Borromean windows of ABCD and its parts, in soft-core wells

Particles move in the three-dimensional continuum at zero total momentum, with H = Σkᵢpᵢ² + gΣxᵢⱼ v(rᵢⱼ), p = −i∇ and v(r) = 4 exp(−(r/0.3)²) − exp(−r²). Here k = ħ²/2m is 1/10 for A, 1 for B, 1/5 for C and 1/3 for D, and x is 1 for AB, 0.27 for AC, 0.28 for AD, 0 for BC, 0 for BD and 0.39 for CD. For ABC, ABD, ACD and ABCD, numbered as written, bound the critical g above which H has negative spectrum. Which can be bound while none of their parts is?

Bounds are rounded outwards (lower ones down, upper ones up), which can only narrow a proved window. The table's ratios come from the printed bounds, and are also rounded outwards.

Counting nodes at zero energy shows that p² + gv first binds at g₀ ∈ [3.2572, 3.2573]. So a pair binds at g₀(kᵢ + kⱼ)/x, which is in [3.582, 3.584] for AB, [3.619, 3.620] for AC, [5.040, 5.042] for AD and [4.454, 4.455] for CD.
If the kinetic energy T is at least Σaᵢⱼpᵢⱼ², with each pᵢⱼ conjugate to rᵢⱼ, then H ≥ 0 for g ≤ g₀ min(a/x). The naive shares (kᵢ + kⱼ)/(number of bodies − 1) drop each pair's overall motion, and Hall and Post's (kᵢ + kⱼ)(mᵢ + mⱼ)/Σm do not. Better still, take a simplex with squared edges Dᵢⱼ, put (Dⱼₗ − Dᵢₗ)/2Dᵢⱼ of each spectator's pₗ into pᵢⱼ, match T whenever pᵢ = −pⱼ and the rest vanish, and tune D until a is nearly proportional to x. Shares and their equations are exact rationals, used unrounded, and decimals of a/x are rounded down. In the other direction, a trial state has negative energy above g = ⟨T⟩/⟨−Σxv⟩.

ABC. For AB and AC, the naive a/x = (11/20, 5/9) gives 1.791, and Hall and Post's (0.7562, 25/24) gives 2.463. Edges D₁₂ = 39, D₁₃ = 24 and D₂₃ = 58 give p₁₂ = (p₁ − p₂)/2 + (17/39)p₃, p₁₃ = (p₁ − p₃)/2 + (19/48)p₂ and p₂₃ = (p₂ − p₃)/2 − (15/116)p₁. Matching needs
a₁₂ + 0.0109 a₁₃ + 0.3960 a₂₃ ≈ 1.1
0.0041 a₁₂ + a₁₃ + 0.1374 a₂₃ ≈ 0.3
0.8759 a₁₂ + 0.8025 a₁₃ + a₂₃ ≈ 1.2
so T ≈ 1.095 p₁₂² + 0.2950 p₁₃² + 0.003989 p₂₃². Now a/x ≥ (1.095, 1.092), and nothing binds up to 3.556.

ABD. For AB and AD, the naive a/x = (11/20, 0.7738) gives 1.791, and Hall and Post's (0.8642, 1.437) gives 2.814. Better, D's motion relative to AB has the kinetic coefficient 14/33, which its own pairs can share, and that holds them unbound up to g₀ × (14/33)/0.28 ≥ 4.935. So AB's bound, 3.582, applies to ABD too.

ACD. For AC, AD and CD, the naive a/x = (5/9, 0.7738, 0.6837) gives 1.809, and Hall and Post's (25/27, 1.117, 0.6077) gives 1.979. Edges D₁₂ = 17, D₁₃ = 25 and D₂₃ = 27 give p₁₂ = (p₁ − p₂)/2 + (1/17)p₃, p₁₃ = (p₁ − p₃)/2 + (1/5)p₂ and p₂₃ = (p₂ − p₃)/2 + (4/27)p₁. Matching needs
a₁₂ + 0.09 a₁₃ + 0.1238 a₂₃ ≈ 0.3
0.1946 a₁₂ + a₁₃ + 0.4201 a₂₃ ≈ 0.4333
0.3123 a₁₂ + 0.49 a₁₃ + a₂₃ ≈ 0.5333
so T ≈ 0.2359 p₁₂² + 0.2447 p₁₃² + 0.3398 p₂₃². Now a/x ≥ (0.8737, 0.8738, 0.8711), and nothing binds up to 2.837.

ABCD. For AB, AC, AD and CD, the naive a/x = (11/30, 10/27, 0.5158, 0.4558) gives 1.194, and Hall and Post's (0.6368, 0.8771, 1.058, 0.5757) gives 1.875. Edges D₁₂ = 580, D₁₃ = 34, D₁₄ = 50, D₂₃ = 593, D₂₄ = 608 and D₃₄ = 54 give p₁₂ = (p₁ − p₂)/2 + (559/1160)p₃ + (279/580)p₄, p₁₃ = (p₁ − p₃)/2 + (13/68)p₂ + (1/17)p₄, p₁₄ = (p₁ − p₄)/2 + (7/25)p₂ + (1/5)p₃, p₂₃ = (p₂ − p₃)/2 − (273/593)p₁ − (277/593)p₄, p₂₄ = (p₂ − p₄)/2 − (265/608)p₁ − (539/1216)p₃ and p₃₄ = (p₃ − p₄)/2 + (4/27)p₁ + (5/36)p₂. Matching needs
a₁₂ + 0.0954 a₁₃ + 0.0484 a₁₄ + 0.9223 a₂₃ + 0.8758 a₂₄ + (8.6×10⁻⁵) a₃₄ ≈ 1.1
0.00033 a₁₂ + a₁₃ + 0.09 a₁₄ + 0.0016 a₂₃ + (5.5×10⁻⁵) a₂₄ + 0.1238 a₃₄ ≈ 0.3
0.00036 a₁₂ + 0.1946 a₁₃ + a₁₄ + (4.5×10⁻⁵) a₂₃ + 0.0041 a₂₄ + 0.4201 a₃₄ ≈ 0.4333
0.9641 a₁₂ + 0.4777 a₁₃ + 0.0064 a₁₄ + a₂₃ + 0.8897 a₂₄ + 0.1304 a₃₄ ≈ 1.2
0.9624 a₁₂ + 0.0175 a₁₃ + 0.6084 a₁₄ + 0.9353 a₂₃ + a₂₄ + 0.4082 a₃₄ ≈ 1.333
(7.4×10⁻⁷) a₁₂ + 0.3123 a₁₃ + 0.49 a₁₄ + 0.0011 a₂₃ + 0.0032 a₂₄ + a₃₄ ≈ 0.5333
so T ≈ 0.9107 p₁₂² + 0.2355 p₁₃² + 0.2441 p₁₄² + 0.09733 p₂₃² + 0.07444 p₂₄² + 0.3398 p₃₄². Now a/x ≥ (0.9107, 0.8722, 0.8717, 0.8713), and nothing binds up to 2.837.

Sums of correlated Gaussians (their number and time in brackets) give upper bounds. A cluster also has negative spectrum once any part of it does, which gives the better upper bound 3.584 for ABC (from AB), 3.584 for ABD (from AB) and 3.379 for ABCD (from ACD). The last column is the critical g relative to the g at which one of the cluster's pairs first binds, so it is at most 1.
cluster | critical g ≥ | ≤, small basis | ≤, large basis | ratio
ABC | 3.556 | 3.678 (8, 0.1 s) | 3.590 (32, 0.5 s) | [0.992, 1.000]
ABD | 3.582 | 3.623 (8, 0.09 s) | 3.591 (32, 0.5 s) | [0.999, 1.000]
ACD | 2.837 | 3.458 (8, 0.1 s) | 3.379 (32, 0.6 s) | [0.783, 0.934]
ABCD | 2.837 | 3.464 (10, 0.3 s) | 3.383 (48, 2.7 s) | [0.791, 0.944]
For ABC no window below the pair's 3.582 is proved. ABD has exactly the critical g of AB, and so no window. ACD is bound with no bound part for 3.379 < g ≤ 3.619. ABCD has negative spectrum before any pair does, but ACD is only excluded up to 2.837, so which of them binds first is undecided.